Cutting a pentagonal bipyramid into fragments: lower bounds in the attractive Hubbard model

The seven sites have one orbital each, and the 15 bonds are 1–2–3–4–5–6, 1–5, 1–6, 1–7, 2–6, 2–7, 3–6, 3–7, 4–6, 4–7 and 5–7. The Hamiltonian is H = −Σ tᵢⱼhᵢⱼ + U Σ nᵢ↑nᵢ↓, where hᵢⱼ = Σσ (c†ᵢσ cⱼσ + h.c.) hops along a bond. The hopping tᵢⱼ is 0.5 on 1–6, 1–7, 2–6, 2–7, 3–6, 3–7, 4–6, 4–7, 5–6 and 5–7, and 1 on the other bonds, with U = −2.

We bound E₀, the lowest energy of this finite lattice model with seven electrons, using interacting pieces of at most six sites.

Bounds are rounded outwards (lower ones down, upper ones up, after a tiny safety margin that can shift even round values). Gaps and percentages come from the printed numbers.

From above, the best determinant found gives −11.596 and a Lanczos vector of spin 1/2 over 1225 determinants gives E₀ ≤ −11.952, with a hopping energy of −7.81. For a lower bound, put xᵢ = nᵢ − 1 and qᵢ = xᵢ²/2. Since Σxᵢ = 0, the on-site terms equal −2Σqᵢ, and any multiple μΣxᵢ can be subtracted. If H is cut into pieces, E₀ is at least the sum of their lowest eigenvalues, each taken over all electron numbers N and spins S (Anderson's bound).

Start with the stars (a site and its neighbours). Each term is shared equally among those of the seven pieces that contain it. Here μ = 0. Like pieces share a row.

piece | how many | N, S | energy ≥
−0.25(h₁₂ + h₁₅ + h₂₃ + h₃₄ + h₄₅) − 0.125(h₁₆ + h₂₆ + h₃₆ + h₄₆ + h₅₆) − 0.4(q₁ + q₂ + q₃ + q₄ + q₅) − (1/3)q₆ | 2 | 6, 0 | −2.554
−0.25(h₁₂ + h₂₃) − 0.125(h₁₆ + h₁₇ + h₂₆ + h₂₇ + h₃₆ + h₃₇) − 0.4(q₁ + q₂ + q₃) − (1/3)(q₆ + q₇) | 5 | 2, 0 | −1.720

So E₀ ≥ −2×2.554 − 5×1.720 = −13.708. The pieces' ground states disagree: ⟨h₁₆⟩ is 0.57 in {1, 2, 3, 6, 7} but 0.82 in {1, 2, 5, 6, 7} (the symmetry-averaged trial state has 0.50), and ⟨q₁⟩ is 0.301 in {1, 2, 5, 6, 7} but 0.370 in {1, 4, 5, 6, 7} (the trial state has 0.314). Moving a little of a term to the piece where it contributes the higher energy raises the sum.

The next table tunes the shares, then adds a free-electron piece that spans the whole graph (its minimum is −Σ|one-electron levels|), and then lets overlapping pieces trade terms Sᵢ·Sⱼ, xᵢxⱼ and longer hops that cancel in the sum. Each entry has its own tuned μ.

pieces | how many | sites in each | equal | tuned | free piece | trades | gap/hopping energy | seconds
bonds | 15 | 2 | −23.83 | −23.81 | −14.72 | −14.72 | 35% | 0.2
stars | 7 | 5–6 | −13.52 | −13.02 | −13.02 | −12.83 | 11% | 4.7
connected triples | 30 | 3 | −18.43 | −15.60 | −14.16 | −14.00 | 26% | 0.7
triangles and squares | 15 | 3–4 | −18.10 | −16.29 | −14.32 | −14.22 | 29% | 0.4
connected sets of four | 35 | 4 | −16.21 | −13.87 | −13.66 | −13.25 | 17% | 1.9
fused triangles and squares (joined in pairs where they share two or more sites) | 5 | 6 | −13.38 | −12.93 | −12.86 | −12.67 | 9.2% | 4.5

For the fused triangles and squares, the three steps remove 32%, 5% and 13% of the equal shares' gap. The connected triples end above the triangles and squares, although the latter have up to four sites.

Here is a whole certificate on the fused triangles and squares, with the shares from the column “trades” rounded. Here μ = 0.15. Copies are images under the symmetries of H. A piece's slack is its mean in the symmetry-averaged trial state less its bound.

piece | copies | N, S | energy ≥ | slack
−0.27(h₁₂ + h₃₄) + 0.03(h₁₃ + h₂₄) − 0.06h₁₄ − 0.09(h₁₆ + h₁₇ + h₄₆ + h₄₇) − 0.46h₂₃ − 0.16(h₂₆ + h₂₇ + h₃₆ + h₃₇) + 0.01(q₁ + q₄) − 1.01(q₂ + q₃) − 0.4(q₆ + q₇) + 0.01(x₁ + x₄) − 0.08(x₂ + x₃) − 0.03(x₆ + x₇) − 0.01(x₁x₂ + x₁x₆ + x₁x₇ + x₃x₄ + x₄x₆ + x₄x₇) + 0.01(x₁x₃ + x₂x₄ + x₂x₆ + x₂x₇ + x₃x₆ + x₃x₇) − 0.02x₁x₄ + 0.02x₂x₃ − 0.09(S₁·S₂ + S₃·S₄) + 0.08(S₁·S₃ + S₂·S₄) − 0.16S₁·S₄ − 0.11(S₁·S₆ + S₁·S₇ + S₄·S₆ + S₄·S₇) + 0.18S₂·S₃ + 0.11(S₂·S₆ + S₂·S₇ + S₃·S₆ + S₃·S₇) | 5 | 4, 0 | −2.538 | 0.149
−0.01(x₁ + x₂ + x₃ + x₄ + x₅) | 1 | free | −0.051 | 0.045

So E₀ ≥ −5×2.538 − 0.051 = −12.741. The slacks of all copies add up to 0.790, which is this certificate's gap up to rounding, and 94% of that lies in the piece on {1, 2, 3, 4, 6, 7} and its images. The best entry in the table of all the cuts gives −12.67 ≤ E₀ ≤ −11.952.